Testing second-order perturbation theory for a linear rotor in an axial field

(a) A linear rotor has H = L² + V with V = −(1/2) cos θ − (1/2) cos²θ, in units of its rotational constant. E₀ is its lowest energy. Let C be the energy through second order in P = V. First order is too high and the second-order term is negative, which suggests E₀ ≥ C. Prove or refute this.
(b) As in (a), with V = −(1/2) cos θ − 3 cos²θ.

Bounds are rounded outwards (lower ones down, upper ones up), and in the proof C is rounded towards E₀. Gaps and percentages come from the rounded numbers as printed.

(a) The ground state has no node, so work among functions of θ alone. Here ∇²ψ = ψ″ + ψ′ cot θ, with weight sin θ. With c = cos θ ∈ [−1, 1], V = −c²/2 − c/2.

Without P = −c²/2 − c/2 the state is φ = 1, at energy 0. Averaging over the normalized measure, ⟨cⁿ⁺²⟩/⟨cⁿ⟩ = (n + 1)/(n + 3) and odd moments vanish, so ⟨c²⟩ = 1/3 and ⟨c⁴⟩ = 1/5. Then the first order is ⟨−c²/2 − c/2⟩ = −1/6. The correction gφ solves −∇²g = c²/2 + c/2 − 1/6, and matching powers gives g = c²/12 + c/4. The second order is
  ⟨g(P + 1/6)⟩ = ⟨−c⁴/24 − c³/6 − c²/9 + c/24⟩ = −1/120 − 1/27 = −49/1080
so C = −1/6 − 49/1080 = −229/1080 > −0.21204.

Take ψ = 1 + 3c/10 + c²/10, so that ψ′ = (−c/5 − 3/10) sin θ. Averaging over the normalized measure, ⟨cⁿ⁺²⟩/⟨cⁿ⟩ = (n + 1)/(n + 3) and odd moments vanish, so ⟨c²⟩ = 1/3, ⟨c⁴⟩ = 1/5 and ⟨c⁶⟩ = 1/7. Then
  norm = ⟨c⁴/100 + 3c³/50 + 29c²/100 + 3c/5 + 1⟩ = 1/500 + 29/300 + 1 = 412/375
  kinetic = ⟨−c⁴/25 − 3c³/25 − c²/20 + 3c/25 + 9/100⟩ = −1/125 − 1/60 + 9/100 = 49/750
  potential = ⟨−c⁶/200 − 7c⁵/200 − 7c⁴/40 − 89c³/200 − 4c²/5 − c/2⟩ = −1/1400 − 7/200 − 4/15 = −127/420
and E₀ ≤ (49/750 − 127/420)/(412/375) = −2489/11536 < −0.21575. That is less than C, so the claim is false.

A valid lower bound. For real W(θ), integrating ‖ψ′ + Wψ‖² by parts gives H = A†A + U, with A = d/dθ + W and U = V + div W − W², where div W = W′ + W cot θ. As A†A ≥ 0, E₀ ≥ inf U, and a number lies under U if the difference can be written with no negative term. With W = (bc + a) sin θ, U = b²c⁴ + 2abc³ + (a² − b² + 3b − 1/2)c² + (−2ab + 2a − 1/2)c − a² − b, and inf U is largest near a = 0.262 and b = 0.145. For W = (3c/20 + 21/80) sin θ,
  div W = 9c²/20 + 21c/40 − 3/20 and W² = −9c⁴/400 − 63c³/800 − 297c²/6400 + 63c/800 + 441/6400
  U = 9c⁴/400 + 63c³/800 − 23c²/6400 − 43c/800 − 1401/6400
  U + 611/2560 = (c − 1/2)²[(c + 1)(9c/400 + 63/800) + 1/3200] + 83c²/6400 ≥ 0
so E₀ ≥ −611/2560 > −0.23868.

So −0.23868 ≤ E₀ ≤ −0.21575, a gap of 2.9% of the zero-point energy (0.784). Numerically (uncertified) E₀ ≈ −0.216193. On the same scale the lower bound misses it by 2.9%, and the upper by 0.057%. C ≈ −0.212037 lies above the numerical E₀ by 0.53% of that scale.

(b) With c = cos θ ∈ [−1, 1], V = −3c² − c/2.

Without P = −3c² − c/2 the state is φ = 1, at energy 0. Averaging over the normalized measure, ⟨cⁿ⁺²⟩/⟨cⁿ⟩ = (n + 1)/(n + 3) and odd moments vanish, so ⟨c²⟩ = 1/3 and ⟨c⁴⟩ = 1/5. Then the first order is ⟨−3c² − c/2⟩ = −1. The correction gφ solves −∇²g = 3c² + c/2 − 1, and matching powers gives g = c²/2 + c/4. The second order is
  ⟨g(P + 1)⟩ = ⟨−3c⁴/2 − c³ + 3c²/8 + c/4⟩ = −3/10 + 1/8 = −7/40
so C = −1 − 7/40 = −47/40 = −1.175.

Take ψ = 1 + c/2 + c²/2, so that ψ′ = (−c − 1/2) sin θ. Averaging over the normalized measure, ⟨cⁿ⁺²⟩/⟨cⁿ⟩ = (n + 1)/(n + 3) and odd moments vanish, so ⟨c²⟩ = 1/3, ⟨c⁴⟩ = 1/5 and ⟨c⁶⟩ = 1/7. Then
  norm = ⟨c⁴/4 + c³/2 + 5c²/4 + c + 1⟩ = 1/20 + 5/12 + 1 = 22/15
  kinetic = ⟨−c⁴ − c³ + 3c²/4 + c + 1/4⟩ = −1/5 + 1/4 + 1/4 = 3/10
  potential = ⟨−3c⁶/4 − 13c⁵/8 − 4c⁴ − 29c³/8 − 7c²/2 − c/2⟩ = −3/28 − 4/5 − 7/6 = −871/420
and E₀ ≤ (3/10 − 871/420)/(22/15) = −745/616 < −1.209. That is less than C, so the claim is false.

A valid lower bound. With W = (bc + a) sin θ, U = b²c⁴ + 2abc³ + (a² − b² + 3b − 3)c² + (−2ab + 2a − 1/2)c − a² − b, and inf U is largest near a = 0.338 and b = 0.888. For W = (9c/10 + 3/10) sin θ,
  div W = 27c²/10 + 3c/5 − 9/10 and W² = −81c⁴/100 − 27c³/50 + 18c²/25 + 27c/50 + 9/100
  U = 81c⁴/100 + 27c³/50 − 51c²/50 − 11c/25 − 99/100
  U + 57/40 = (81/100)(c² + c/3 − 7/10)² + (1 − c)(19/500 − 3c/125) + 1/10000 ≥ 0
so E₀ ≥ −57/40 = −1.425.

So −1.425 ≤ E₀ ≤ −1.209, a gap of 9.5% of the zero-point energy (2.28). Numerically (uncertified) E₀ ≈ −1.2239. On the same scale the lower bound misses it by 8.8%, and the upper by 0.65%. C = −1.175 lies above the numerical E₀ by 2.1% of that scale.